Temple and Lehmann bounds for a Coulomb potential with delayed screening in the d wave

In the continuum in three dimensions, H = −½∇² + V(r) in atomic units, with V(r) = −(1/r + 0.02)e^(−0.02r). Bound the lowest level E with ℓ = 2, using N-term polynomials in r times r³ e^(−0.35r) or in r² times r³ e^(−0.015r²) as reduced radial functions. Errors are relative to the binding energy.

Bounds are rounded outwards (lower ones down, upper ones up). Errors and the gap come from the printed numbers; errors marked "under" are worst cases, rounded up.

Temple's bound, E ≥ ⟨H⟩ − σ²/(ρ − ⟨H⟩) with σ² = ⟨H²⟩ − ⟨H⟩², follows from (H − E)(H − ρ) ≥ 0. It needs a ρ above ⟨H⟩ and no higher than the rest of this sector's spectrum. Interval arithmetic shows V ≥ −1/r. That Coulomb potential, a constant plus ½[−b/r] with b = 2, adds ½[−b²/(2n + 6)²] to that constant for n nodes. It therefore has its second level at ½[−(2/8)²] ≈ −0.03125, so take ρ = −0.03125. For reference, node counting gives −0.0537712427 < E < −0.0537712426. The tables give the N-term Ritz upper bound, that state's variance and Temple bound, and Lehmann's lower bound. Brackets give errors from the middle of the node count's interval.

For u = r³ e^(−0.35r), Hu/u = 1.05/r − 0.06125 − e^(−0.02r)/r − 0.02e^(−0.02r). ⟨1/r⟩ = 7/60 ≈ 0.11666667, ⟨e^(−0.02r)/r⟩ = 2573571875/26121388032 ≈ 0.098523550 and ⟨e^(−0.02r)⟩ ≈ 0.82102958, so ⟨H⟩ ≈ −0.05369414. The square is 1.1025/r² − 0.128625/r + 0.0037515625 − 2.1e^(−0.02r)/r² + 0.0805e^(−0.02r)/r + 0.00245e^(−0.02r) + e^(−0.04r)/r² + 0.04e^(−0.04r)/r + 0.0004e^(−0.04r), so ⟨H²⟩ ≈ 0.0180075000 − 0.0150062500 + 0.0037515625 − 0.0297935215 + 0.0079311458 + 0.0020115225 + 0.0123710461 + 0.0033435260 + 0.0002710967 ≈ 0.002887628 and σ² ≈ 4.567×10⁻⁶. Temple subtracts (4.567×10⁻⁶)/0.02244 ≈ 0.0002035.
With u normalized and ru added, the matrices of 1, H and H² are S ≈ [[1, 10], [10, 114.286]], H ≈ [[−0.0536941, −0.543174], [−0.543174, −5.75606]] and G ≈ [[0.00288763, 0.0291959], [0.0291959, 0.309053]]. From the unrounded entries, Ritz's equation is λ² + 0.0720335170λ + 0.000981997674 ≈ 0. Lehmann's bound, the best Temple bound in the span, is the root below ρ of det(G − ρH − λ(H − ρS)), here λ² + 0.0230969952λ − 0.00164941816 ≈ 0.
N | Ritz | its σ² | its Temple bound | Lehmann
1 | −0.053694 (0.14%) | 4.57×10⁻⁶ | −0.05390 (0.24%) | −0.05390 (0.24%)
2 | −0.05377089 (0.00066%) | 3.52×10⁻⁸ | −0.0537725 (0.0023%) | −0.05377155 (0.00057%)
3 | −0.05377124262 (under 2×10⁻⁷%) | 4.82×10⁻¹² | −0.05377124284 (under 5×10⁻⁷%) | −0.05377124283 (under 5×10⁻⁷%)
At N = 3, the Ritz state's innermost 1% of probability carries 38% of σ², and its outermost 1% carries 26%.

For u = r³ e^(−0.015r²), Hu/u = 0.105 − 0.00045r² − e^(−0.02r)/r − 0.02e^(−0.02r). ⟨r²⟩ = 350/3 ≈ 116.6667, ⟨e^(−0.02r)/r⟩ ≈ 0.08617317 and ⟨e^(−0.02r)⟩ ≈ 0.8131206, so ⟨H⟩ ≈ −0.0499356. The square is 0.011025 − 0.0000945r² + 0.0000002025r⁴ − 0.21e^(−0.02r)/r − 0.0042e^(−0.02r) + 0.0009r e^(−0.02r) + 0.000018r²e^(−0.02r) + e^(−0.04r)/r² + 0.04e^(−0.04r)/r + 0.0004e^(−0.04r), so ⟨H²⟩ ≈ 0.011025000 − 0.011025000 + 0.003543750 − 0.018096366 − 0.003415107 + 0.007511649 + 0.001657476 + 0.008530759 + 0.002858564 + 0.000265302 ≈ 0.00285603 and σ² ≈ 0.0003625. Temple subtracts 0.0003625/0.01869 ≈ 0.01940.
Adding r²u gives S ≈ [[1, 116.667], [116.667, 17500]], H ≈ [[−0.0499356, −5.81292], [−5.81292, −724.091]] and G ≈ [[0.00285603, 0.320144], [0.320144, 39.7508]]. From the unrounded entries, Ritz's equation is λ² + 0.0621300λ + 0.000608894 ≈ 0. Lehmann's is λ² + 0.0366076λ − 0.00216912 ≈ 0.
N | Ritz | its σ² | its Temple bound | Lehmann
1 | −0.0499 (7.2%) | 0.000362 | −0.0694 (29%) | −0.0694 (29%)
2 | −0.0499 (7.2%) | 0.000365 | −0.0695 (29%) | −0.0684 (27%)
3 | −0.0525 (2.4%) | 0.000224 | −0.0631 (17%) | −0.0597 (11%)
4 | −0.0527 (2.0%) | 0.000221 | −0.0631 (17%) | −0.0597 (11%)
6 | −0.05331 (0.86%) | 0.000154 | −0.0603 (12%) | −0.0574 (6.7%)
8 | −0.05353 (0.45%) | 0.000112 | −0.0586 (9.0%) | −0.0564 (4.9%)
At N = 8 (1.7 s), the Ritz state's innermost 1% of probability carries 67% of σ², and its outermost 1% carries 3%.

With ρ = −0.03125, the tables give at best −0.05377124283 ≤ E ≤ −0.05377124262, a gap of 3.9×10⁻⁷%.